Weighted clusters for the spin-1/2 XY model on the breathing kagome lattice, J = (1, 0.4), Δ = 0

Spins 1/2 sit on the infinite breathing kagome lattice. Its 2D cell has three sites (A1 to A3), and A2(1,−1) is A2 shifted by (1,−1) cells. Each cell's six bonds form two symmetry classes:
class 1, J₁ = 1: A1–A2, A1–A3, A2–A3 (making triangles)
class 2, J₂ = 0.4: A1–A2(1,−1), A1–A3(0,−1), A2–A3(−1,0) (making triangles)
H = Σ J (SˣᵢSˣⱼ + SʸᵢSʸⱼ + Δ SᶻᵢSᶻⱼ) counts each bond once, with Δ = 0 and ħ = 1. Bound the ground-state energy per site, e.

Bounds are rounded outwards (lower ones down, upper ones up), and a tiny safety margin can shift even round values. Gaps and percentages come from the printed numbers.

Let t₁, t₂ be the means of ⟨SˣSˣ + SʸSʸ⟩ over each class and z₁, z₂ those of ⟨SᶻSᶻ⟩ over each class. Then e = t₁ + 0.4 t₂. One bond splits by its total Sᶻ, with levels −0.5, 0.5, 0 in class 1; −0.2, 0.2, 0 in class 2. Term by term, e ≥ −0.5 − 0.2 = −0.7000.

Any state bounds e from above. These repeat a unit along the given cell vectors, perhaps with commuting or disjoint gates on top, so that interval arithmetic can evaluate them on the infinite lattice.
optimized unit | repeated by | e ≤
three unentangled spins | (1,0) (0,1) | −0.175 + 10⁻⁶
three spins with 6 commuting gates exp(−iθSᶻSᶻ), one a bond, in local axes | (1,0) (0,1) | −0.1991
one 12-site cluster | (2,0) (0,2) | −0.2054
one 12-site cluster joined by three 3-site gates | (2,0) (0,2) | −0.2067

For Anderson's cluster bound, spread one cell's total couplings, 3 for t₁, 1.2 for t₂, 0 for z₁ and 0 for z₂, over the matching terms in a cluster, to make an operator W. Averaged over its symmetry copies, ⟨W⟩ = 3e in the ground state, so e ≥ λ/3 for its lowest eigenvalue λ. The weights can be tuned, and other terms added with weights that cancel over equivalent places, since neither changes that average. These are six of 50 clusters tried with tuned weights, each the best trade-off of bound and simplicity in its size range, except IV, picked as a weaker contrast:
I, A1 with its four neighbours: A1, A2, A3, A3(0,−1), A2(1,−1)
II, a class-2 triangle with five of its six neighbours: A1, A3(0,−1), A2(1,−1), A2, A3, A1(0,−1), A2(0,−1), A1(1,−1)
III, a class-2 triangle with its six neighbours: A1, A3(0,−1), A2(1,−1), A2, A3, A1(0,−1), A2(0,−1), A1(1,−1), A3(1,−1)
IV, a hexagon with three of its six neighbours: A1, A2, A3(−1,0), A1(−1,0), A2(0,−1), A3(0,−1), A1(−1,1), A2(1,−1), A3(−1,−1)
V, a hexagon with its six neighbours: A1, A2, A3(−1,0), A1(−1,0), A2(0,−1), A3(0,−1), A1(−1,1), A2(1,−1), A3(−1,−1), A3, A1(0,−1), A2(−1,0)
VI, A1 with its four neighbours and nine further sites: A1, A3(0,−1), A2(1,−1), A1(0,−1), A1(1,−1), A2(1,−2), A3(1,−2), A1(1,−2), A2, A3, A2(0,−1), A3(1,−1), A3(0,−2), A2(2,−2)

The table has certified lower bounds on e, with the number of free weights in brackets. The gap is from a row's best bound to the best trial state's energy, relative to that energy's magnitude, 0.2067.
cluster | sites | bonds by class | equal weights | tuned weights | added pair terms | added four-site terms | gap | seconds
I | 5 | 3+3 | −0.2334 | −0.2334 (4) | none free | none free | 13% | 0.1
II | 8 | 7+3 | −0.2810 | −0.2268 (16) | −0.2261 (42) | not run | 9.4% | 0.4
III | 9 | 9+3 | −0.2334 | −0.2250 (2) | none free | none free | 8.9% | 0.3
IV | 9 | 3+9 | −0.5125 | −0.5108 (2) | none free | none free | 147% | 0.3
V | 12 | 9+9 | −0.2334 | −0.2241 (4) | −0.2232 (8) | not run | 8.0% | 1
VI | 14 | 12+9 | −0.2334 | −0.2224 (20) | −0.2210 (68) | not run | 6.9% | 26
On VI, tuned weights close 41% of the gap from −0.2334 and added pair terms 5.2%. The 8 sites of II beat the 9 of IV by 0.2847.

Number the sites of V from 1 to 12. Each row's terms share its weight evenly.
for | terms | equal weight | mean in a ground state of that W | tuned weight
t₁ | 1–2, 3–4, 5–6 | 1 | −0.001 | 1.05
t₁ | 1–10, 2–10, 3–12, 4–12, 5–11, 6–11 | 2 | −0.250 | 1.95
t₂ | 1–6, 2–3, 4–5 | 0.4 | −0.001 | 0.47
t₂ | 1–8, 2–7, 3–7, 4–9, 5–9, 6–8 | 0.8 | −0.250 | 0.73
z₁ | 1–2, 3–4, 5–6 | 0 | −0.0002 | 0.11
z₁ | 1–10, 2–10, 3–12, 4–12, 5–11, 6–11 | 0 | −0.125 | −0.11
z₂ | 1–6, 2–3, 4–5 | 0 | −0.0002 | 0.12
z₂ | 1–8, 2–7, 3–7, 4–9, 5–9, 6–8 | 0 | −0.125 | −0.12
Equal weights let t₁ be −0.250 on 1–10 but −0.001 on the equivalent 1–2. Tuning gives these two terms the weights 0.33 and 0.35, and both means become −0.163 in a mixture of the tuned W's lowest states. For total Sᶻ = 0, 1, 2, 3, 4, W's lowest levels are −0.6723, −0.6724, −0.6568, −0.6289, −0.4954, and no other sector goes below the least of them. With these rounded weights, interval Cholesky factorization proves W ≥ −0.6724, so e ≥ −0.2242. The table's −0.2241 comes from a separate certificate, with the weights tuned to seven decimals.

That optimum still tells apart operators that the lattice makes equivalent. Added terms equalize the set below, the best of up to four tried, using one of the four further free weights.
added terms | mean beforehand | weight
Sᶻ₁Sᶻ₃, Sᶻ₁Sᶻ₅, Sᶻ₂Sᶻ₆, Sᶻ₂Sᶻ₄, Sᶻ₄Sᶻ₆, Sᶻ₃Sᶻ₅ | 0.003 | 0.07
Sᶻ₇Sᶻ₁₀, Sᶻ₇Sᶻ₁₂, Sᶻ₈Sᶻ₁₀, Sᶻ₈Sᶻ₁₁, Sᶻ₉Sᶻ₁₁, Sᶻ₉Sᶻ₁₂ | −0.056 | −0.07
The eight earlier weights are now 1.04, 1.96, 0.45, 0.75, 0.09, −0.09, 0.1, −0.1. With this rounding, W ≥ −0.6698, so e ≥ −0.2233, a gain of 0.0009. The table's −0.2232 comes from a separate certificate, with all eight free weights tuned to seven decimals.

The best lower bound is the table's entry for VI with added pair terms, whose certificate isn't printed. So −0.2210 ≤ e ≤ −0.2067, which is 0.0317 to 0.0460 below the unentangled state's −0.175. Diagonalizing 12 sites with periods (2,−2) (1,1) gives an uncertified −0.2191.
uncertified mean | optimum of cluster VI | best trial state | difference × coefficient in e
t₁ | −0.1620 | −0.1597 | 0.0023
t₂ | −0.1474 | −0.1176 | 0.0119
z₁ | −0.0760 | −0.0729 | 0.0000
z₂ | −0.0620 | −0.0453 | 0.0000
The last column adds up to 0.0142, which differs from cluster VI's gap of 0.0143 owing to rounding.

Retuning cluster V, without added terms, at other values of Δ gives these bounds, beside its uncertified means:
Δ | e ≥ | t₁ | t₂ | z₁ | z₂
−0.6 | −0.2101 | 0.00 | 0.00 | 0.25 | 0.25
−0.4 | −0.1835 | −0.16 | −0.15 | −0.07 | −0.06
−0.2 | −0.2033 | −0.16 | −0.15 | −0.08 | −0.07
0.2 | −0.2454 | −0.16 | −0.15 | −0.08 | −0.07
0.4 | −0.2671 | −0.16 | −0.15 | −0.08 | −0.07
0.8 | −0.3110 | −0.16 | −0.15 | −0.08 | −0.07
Used as a trial state at another Δ, the original ground state has energy e + (z₁ + 0.4 z₂)(Δ), which can't be below that row's bound. Since e ≤ −0.2067, Δ = 0.8 gives z₁ + 0.4 z₂ ≥ (−0.3110 + 0.2067)/0.8 ≥ −0.131 and Δ = −0.4 gives z₁ + 0.4 z₂ ≤ (−0.1835 + 0.2067)/(−0.4) ≤ −0.058.